Do 6dσ and 6hγ cross in LiH³⁺?

An electron in ℝ³ has H = −½Δ − 3/r_A − 1/r_B in atomic units, with A and B fixed R apart. In ξ = (r_A+r_B)/R and η = (r_B−r_A)/R, the level 6dσ has axial angular momentum m = 0, 3 nodes in ξ and 2 nodes in η, and 6hγ has m = 4, no node in ξ and one node in η (the names are those of the united atom). Are their energies E(R) ever equal?

Bounds are rounded outwards (lower ones down, upper ones up). The column "apart by at least" and the percentage come from the printed bounds.

6dσ starts from charge 4's 6d as −2/9 − 0.004233R². 4sσ, 5pσ and 6dσ never cross, so at large R they end at −9/32 (n = 4 on A), −9/50 (n = 5 on A) and −1/8 (n = 6 on A), 6dσ with parabolic numbers n₁ = 3, n₂ = 2. There it is about −1/8 − 1/R + 3/R².
6hγ starts from charge 4's 6h as −2/9 + 0.0002072R². 5gγ and 6hγ never cross, so at large R they end at −9/50 (n = 5 on A) and −1/8 (n = 6 on A), 6hγ with parabolic numbers n₁ = 0, n₂ = 1. There it is about −1/8 − 1/R − 3/R².
These series put 6dσ lower at small R and 6hγ lower at large R.

With E = −2p²/R², 2r_Ar_B(H−E) is the sum of X = −∂(ξ²−1)∂ + m²/(ξ²−1) + p²(ξ²−1) − 4Rξ on ξ > 1 and Y = −∂(1−η²)∂ + m²/(1−η²) + p²(1−η²) − 2Rη on |η| < 1. 6dσ pairs X's fourth eigenvalue α with Y's third β, and 6hγ the lowest with the second. As α + β grows with p and vanishes at the level, a level is above a trial energy exactly when its α + β > 0 there. On Laguerre and Legendre series, X and Y are diagonal plus a sum of squares. Dropping the squares beyond a cut gives exact floors under α and β, and zeroing the coefficients beyond it gives ceilings.
At R = 5 and p = 1.66, 6dσ has α ≤ −9.8 and β ≤ 9.5, so α + β ≤ −0.3; 6hγ has α ≥ −31.3 and β ≥ 31.8, so α + β ≥ 0.5. So 6dσ < −2(1.66/5)² < 6hγ.
At R = 8 and p = 2.55, 6dσ has α ≥ −12.4 and β ≥ 12.6, so α + β ≥ 0.2; 6hγ has α ≤ −35.6 and β ≤ 34.4, so α + β ≤ −1.2. So 6hγ < −2(2.55/8)² < 6dσ.
Hence they cross between 5 and 8. At 8, cuts at N Laguerre and L Legendre terms give:
N | L | 6hγ | 6dσ | apart by at least | time
5 | 4 | [−0.221, −0.209] | [−0.256, −0.186] | overlap | 6 ms
5 | 6 | [−0.2095, −0.2093] | [−0.2070, −0.1983] | 0.0023 | 6 ms
6 | 8 | [−0.20937, −0.20936] | [−0.20150, −0.20138] | 0.00786 | 6 ms

Bisecting [5, 8], with cuts that enclose each level to 1/30 of their difference before rounding:
R | 6dσ | 6hγ | lower | N, L (each the larger of the two levels')
6 | [−0.21501, −0.21500] | [−0.21474, −0.21473] | 6dσ | 6, 9
7 | [−0.2078, −0.2076] | [−0.2122, −0.2121] | 6hγ | 6, 8
6.5 | [−0.2113, −0.2111] | [−0.2135, −0.2134] | 6hγ | 6, 8
6.2 | [−0.21347, −0.21345] | [−0.21426, −0.21424] | 6hγ | 6, 8
6.1 | [−0.21423, −0.21422] | [−0.21450, −0.21449] | 6hγ | 6, 9
6.05 | [−0.2146162, −0.2146160] | [−0.2146135, −0.2146133] | 6dσ | 7, 10
6.08 | [−0.21439, −0.21438] | [−0.21455, −0.21454] | 6hγ | 6, 9
6.06 | [−0.214539, −0.214536] | [−0.214590, −0.214589] | 6hγ | 6, 9
A crossing lies in [6.05, 6.06], a range of 0.17%. The product RE falls as R grows, by the virial theorem, so the energy there is between 6.06×(−0.21454)/6.05 ≥ −0.21490 and 6.05×(−0.21461)/6.06 ≤ −0.21425, using long cuts for 6dσ's floor at 6.06 and its ceiling at 6.05.

There, uncertified, 6dσ has kinetic energy 0.167, ⟨ξ⟩ = 2.46 and ⟨η⟩ = −0.19 in its eigenfunctions of X and Y, and 6hγ has 0.200, 3.09 and 0.06, so the slopes differ by 0.033/6.05 ≈ 0.0055.

Since RE falls, on a stretch [x, y] the difference 6dσ − 6hγ is at least (y × 6dσ's floor at y − x × 6hγ's ceiling at x)/y:
on [14, 15], (14×0.19 − 15×0.176)/15 ≥ 0.00133;
on [13.03, 14], (13.03×0.193 − 14×0.178)/14 ≥ 0.00162;
on [12.14, 13.03], (12.14×0.196 − 13.03×0.181)/13.03 ≥ 0.00161;
on [11.34, 12.14], (11.34×0.199 − 12.14×0.184)/12.14 ≥ 0.00188;
on [10.63, 11.34], (10.63×0.201 − 11.34×0.187)/11.34 ≥ 0.00141;
on [10, 10.63], (10×0.203 − 10.63×0.189)/10.63 ≥ 0.00196;
on [9.45, 10], (9.45×0.204 − 10×0.192)/10 ≥ 0.000780;
on [8, 8.22], (8×0.2093 − 8.22×0.2002)/8.22 ≥ 0.00349.
With 3 more such stretches, not shown, that excludes a crossing from 8 to 15.